Γ₈⊗(e + t₂) Jahn–Teller model: sixth level of a sector

An electronic quartet is coupled to five degenerate vibrations aᵢ through Hermitian 4×4 matrices with ΓᵢΓₖ + ΓₖΓᵢ = 2δᵢₖ. Their number of quanta, N = Σaᵢ†aᵢ, has no cut-off, and in units of one quantum
H = N + 0.6ΣᵢΓᵢ(aᵢ + aᵢ†).
Enclose the sixth-lowest eigenvalue E among the states that H connects to a state of one quantum that ΣΓᵢaᵢ annihilates.

Bounds are rounded outwards (lower ones down, upper ones up). Gaps come from the printed numbers.

With A = ΣΓᵢaᵢ, anticommutation gives AA† + A†A = 2N + 5. So repeated A† generates a chain from N = 1, along which A†A takes the values 0, 7, 2, 9, 4, …. In this chain d(n) = ⟨n|H|n⟩ and β(n) = ⟨n−1|H|n⟩², counting sites from 0.
d(2j) = 2j + 1, β(2j) = 0.36(2j).
d(2j+1) = 2j + 2, β(2j+1) = 0.36(2j+7).
Thus d = 1, 2, 3, 4, 5, 6, 7, 8, … and β = 0, 2.52, 0.72, 3.24, 1.44, 3.96, 2.16, 4.68, ….

For any weight q > 0, a link can lower the energy by at most qψ(n)² + (β/q)ψ(n−1)², by a completed square. So H ≥ diag R, with R(n) = d(n) − q(n) − β(n+1)/q(n+1) and q(0) = 0. For the tail, q(2j) = 0.32(2j) and q(2j+1) = 0.2(2j+7) give
R(2j) = 2j + 1 − 0.32(2j) − 1.8 = 1.36j − 0.8,
R(2j+1) = 2j + 2 − 0.2(2j+7) − 1.125 = 1.6j − 0.525.
Beyond site 12, R(n) ≥ R(14) = 8.72 ≥ x = 5.627, so there the pivots of H − x, eliminated inwards by p(n) = d(n) − x − β(n+1)/p(n+1), are at least q(n). From q(13) = 3.8, rounding down:
p(12): 7.373 − 6.84/3.8 → 5.573
p(11): 6.373 − 4.32/5.573 → 5.597
p(10): 5.373 − 6.12/5.597 → 4.279
p(9): 4.373 − 3.6/4.279 → 3.531
p(8): 3.373 − 5.4/3.531 → 1.843
p(7): 2.373 − 2.88/1.843 → 0.81
p(6): 1.373 − 4.68/0.81 → −4.405
p(5): 0.373 + 2.16/4.405 → 0.863
p(4): −0.627 − 3.96/0.863 → −5.216
p(3): −1.627 + 1.44/5.216 → −1.351
p(2): −2.627 + 3.24/1.351 → −0.229
p(1): −3.627 + 0.72/0.229 → −0.483
p(0): −4.627 + 2.52/0.483 → 0.59
With five negative pivots, Sylvester's law of inertia allows at most five levels below x, so E ≥ 5.627.

Cutting the chain after site 12 can only raise each level (Ritz). At x = 5.63, rounding up:
p(12): 7.37 → 7.37
p(11): 6.37 − 4.32/7.37 → 5.784
p(10): 5.37 − 6.12/5.784 → 4.312
p(9): 4.37 − 3.6/4.312 → 3.536
p(8): 3.37 − 5.4/3.536 → 1.843
p(7): 2.37 − 2.88/1.843 → 0.808
p(6): 1.37 − 4.68/0.808 → −4.422
p(5): 0.37 + 2.16/4.422 → 0.859
p(4): −0.63 − 3.96/0.859 → −5.24
p(3): −1.63 + 1.44/5.24 → −1.355
p(2): −2.63 + 3.24/1.355 → −0.238
p(1): −3.63 + 0.72/0.238 → −0.604
p(0): −4.63 + 2.52/0.604 → −0.457
Six are negative, so E < 5.63.

Likewise, with more digits and enough sites to converge, for levels 1 to 7:
level | uncoupled | lower | upper
1 | 1 | −0.2730 | −0.2729
2 | 2 | 1.3633 | 1.3634
3 | 3 | 2.8968 | 2.8969
4 | 4 | 3.4319 | 3.4320
5 | 5 | 4.7262 | 4.7263
6 | 6 | 5.6284 | 5.6285
7 | 7 | 6.5865 | 6.5866
Levels 3 and 4 stay at least 0.535 apart.

Levels 5 to 7 have the mean spacing D ≈ 0.930. Each row is a separate certificate, whose pivots keep more digits than the worked ones.
last site kept | lower (pivots) | upper (chain cut there) | gap/D | time
5 | 3.28 (tail) | 7.75 | 4.8 | 3 ms
6 | 4.27 (tail) | 6.58 | 2.5 | 3 ms
8 | 5.60 | 5.71 | 0.12 | 4 ms
10 | 5.622 | 5.634 | 0.013 | 5 ms
13 | 5.628405 | 5.628421 | 1.7e-5 | 3 ms
15 | 5.628413220 | 5.628413305 | 9.1e-8 | 4 ms
(tail): set by the least R further out.

The uncertified eigenvector's largest weights are 40% on site 3, 23% on site 2 and 11% on site 5, with ⟨N⟩ ≈ 5.01.